Gap of a valence-bond solid of spins 5/2 and 4

An infinite chain repeats the sites A, B, C, of spins 5/2, 5/2, 4. H = Σhᵢ has 3P(5) on AB, P(7/2) + P(9/2) + P(11/2) + P(13/2) on BC and 3P(7/2) + 3P(9/2) + 3P(11/2) + 3P(13/2) on CA, where P(J) projects two neighbours on total spin J. Bound the bulk gap Δ.

All bounds are rounded outwards (lower ones down, upper ones up). The percentage width comes from the printed bounds, as does the percentage after “at least”, which is rounded down.

The ground state Ω has n = 1, 4, 4 spin-½ singlets on AB, BC, CA, which caps J at 4, 5/2, 5/2, and is unique by the AKLT argument. With x = Sᵢ·Sᵢ₊₁:
AB: J = 0, 1, 2, 3, 4, 5 has x = −35/4, −31/4, −23/4, −11/4, 5/4, 25/4, so h = (4x + 35)(4x + 31)(4x + 23)(4x + 11)(4x − 5)/38707200
BC: J = 3/2, 5/2, 7/2, 9/2, 11/2, 13/2 has x = −25/2, −10, −13/2, −2, 7/2, 10, so h = −(2x + 25)(x + 10)(8x³ − 110x² + 391x − 1414)/453600
CA: J = 3/2, 5/2, 7/2, 9/2, 11/2, 13/2 has x = −25/2, −10, −13/2, −2, 7/2, 10, so h = −(2x + 25)(x + 10)(8x³ − 110x² + 391x − 1414)/151200

Upper bounds. The single mode ΣuᵢSᵢᶻΩ is orthogonal to Ω. Sᵢᶻ raises a bond's total spin J by at most 1, so the bond costs K|uᵢ − uᵢ₊₁|², with K the product of the top J's probability, the mean squared matrix element and the first penalty. Correlations are ⟨SᵢᶻSⱼᶻ⟩ = (Sᵢ+1)(Sⱼ+1)/3 times −n/(n+2) for each bond between.
bond | J: probability | squared element | K | −n/(n+2)
AB | 0: 1/15, 1: 14/75, 2: 4/15, 3: 7/25, 4: 1/5 | 4 → 5: 55/108 | 11/36 | −1/3
BC | 3/2: 2/3, 5/2: 1/3 | 5/2 → 7/2: 110/63 | 110/189 | −2/3
CA | 3/2: 2/3, 5/2: 1/3 | 5/2 → 7/2: 110/63 | 110/63 | −2/3
For uᵢ = (−1)ⁱ a cell has energy 1991/189 and squared norm 1151/23, so Δ ≤ 0.211. Multiplying uᵢ by 1, −6, −4 on A, B, C changes these to 61655/756 and 2049/4, so Δ ≤ 0.160. Optimizing a plane wave that alters Ω's matrix-product tensors on 1, 2 sites (33, 181 parameters, 0.1 s) gives Δ ≤ 0.160, 0.127 at a phase per cell of π. On 1 site, waves with Sᶻ = 0, 1, 2 give 0.160, 0.160, 0.567.

On three sites the penalized spins of the two bonds overlap by 6j symbols. The lowest sectors of h₁ + h₂ with several states in which both bonds can be penalized:
sites | total spin | bond spins | overlaps | least nonzero level
ABC | 2 | 5 × 7/2,9/2 | [[√35/21,√7/42]] | (E − 1)(4E² − 16E + 11) = 0, E = (4 − √5)/2
ABC | 3 | 5 × 7/2,9/2,11/2 | [[2√26/21,5√286/462,1/√924]] | (E − 1)²(196E² − 784E + 429) = 0, E = (28 − √355)/14
ABC | 4 | 5 × 7/2,9/2,11/2,13/2 | [[10√2002/693,5√10010/1386,5√3003/2574,√286/1287]] | (E − 1)³(108E² − 432E + 143) = 0, E = (36 − 17√3)/18
ABC | 5 | 5 × 7/2,9/2,11/2,13/2 | [[5√1001/231,5√55/66,5√429/429,1/√429]] | (E − 1)³(28E² − 112E + 13) = 0, E = (28 − 3√77)/14
BCA | 1 | 7/2 × 7/2 | [[10/21]] | 147E² − 588E + 341 = 0, E = (42 − √741)/21
BCA | 2 | 7/2,9/2 × 7/2,9/2 | [[2/3,4√5/21], [4√5/21,5/42]] | 9604E⁴ − 76832E³ + 187621E² − 135828E + 16335 = 0, E = 0.1491
BCA | 3 | 7/2,9/2,11/2 × 7/2,9/2,11/2 | [[1/21,46√11/231,√6006/231], [46√11/231,191/462,√546/231], [√6006/231,√546/231,1/66]] | 0.6313
BCA | 4 | 7/2,9/2,11/2,13/2 × 7/2,9/2,11/2,13/2 | [[−283/495,334√5/3465,131√6/495,8√7/99], [334√5/3465,907/1386,31√30/495,√35/99], [131√6/495,31√30/495,391/4290,2√42/1287], [8√7/99,√35/99,2√42/1287,1/1287]] | 0.9547
CAB | 2 | 7/2,9/2 × 5 | [[√35/21], [√7/42]] | (E − 3)(4E² − 24E + 33) = 0, E = (6 − √3)/2
CAB | 3 | 7/2,9/2,11/2 × 5 | [[2√26/21], [5√286/462], [1/√924]] | (E − 3)²(196E² − 1176E + 1287) = 0, E = (42 − 3√53)/14
CAB | 4 | 7/2,9/2,11/2,13/2 × 5 | [[10√2002/693], [5√10010/1386], [5√3003/2574], [√286/1287]] | (E − 3)³(36E² − 216E + 143) = 0, E = (18 − √181)/6
CAB | 5 | 7/2,9/2,11/2,13/2 × 5 | [[5√1001/231], [5√55/66], [5√429/429], [1/√429]] | (E − 3)³(28E² − 168E + 39) = 0, E = (42 − √1491)/14
Over all sectors, listed or not, the nonzero levels are at least 0.1196 on ABC; 0.1491 on BCA; 0.2418 on CAB. As H² ≥ Σ(hᵢ + hᵢ₊₁)² − Σhᵢ², and h² is at most its largest weight times h, H² ≥ γH holds with γ, set by AB, equal to 0.2418 + 0.1196 − 3, which is not positive.

Lower bounds. Let εₘ be the least nonzero level of m consecutive terms with open ends. Terms more than 1 apart commute, so their products are ≥ 0, and ‖h‖ ≤ 3. Squaring the block and adding its translates, as Knabe did, then gives Δ ≥ (mεₘ − 3)/(m − 1), which no length below makes positive. More flexibly, a semidefinite program makes Σᵢⱼhᵢhⱼ/(m − |i − j|) − γΣhᵢ/m + Y⊗1 − 1⊗Y ≥ 0 on the block, where Y acts on the excited states of m − 1 terms, within each total spin. Over all translates Y cancels and only distant products are missing, so H² ≥ γH and Δ ≥ γ.
m | largest matrix | εₘ ≥ | its total spin and sites | unknowns in Y | γ | seconds
2 | 6 | 0.1196 | 5, ABC | 9 | fails (≈ −1.6) | 0.1
3 | 33 | 0.1138 | 5/2, ABCA | 222 | fails (≈ −0.14) | 0.7
4 | 176 | 0.1230 | 5, ABCAB | 7163 | 0.0849 | 93

What mattered at m = 4. Each version of that inequality is limited by a worst block state (uncertified), whose products at distance 0, 1, … add up to about the best γ, in units of its energy. With Y = 0 it has 5, 39, 36, 20% of its energy on successive terms, whereas Y forces equal shares, on average over where the block starts.
version | % of its energy in the leading parts of h | products by distance | γ
Y = 0 | BC(7/2): 32, CA(7/2): 27, AB(5): 25, CA(9/2): 8, the rest: 8 | 2.230, −2.982, 0.380, 0.004 | none
no products beyond distance 1 | AB(5): 29, BC(7/2): 28, CA(7/2): 21, BC(9/2): 11, the rest: 11 | 2.225, −2.669 | none
full | BC(7/2): 53, CA(7/2): 19, AB(5): 18, BC(9/2): 6, the rest: 4 | 1.8260, −2.0054, 0.2533, 0.0111 | 0.0849

So 0.0849 ≤ Δ ≤ 0.127, a width of 33% of the upper bound. The bound from the best explicit u above is too high by at least 25%.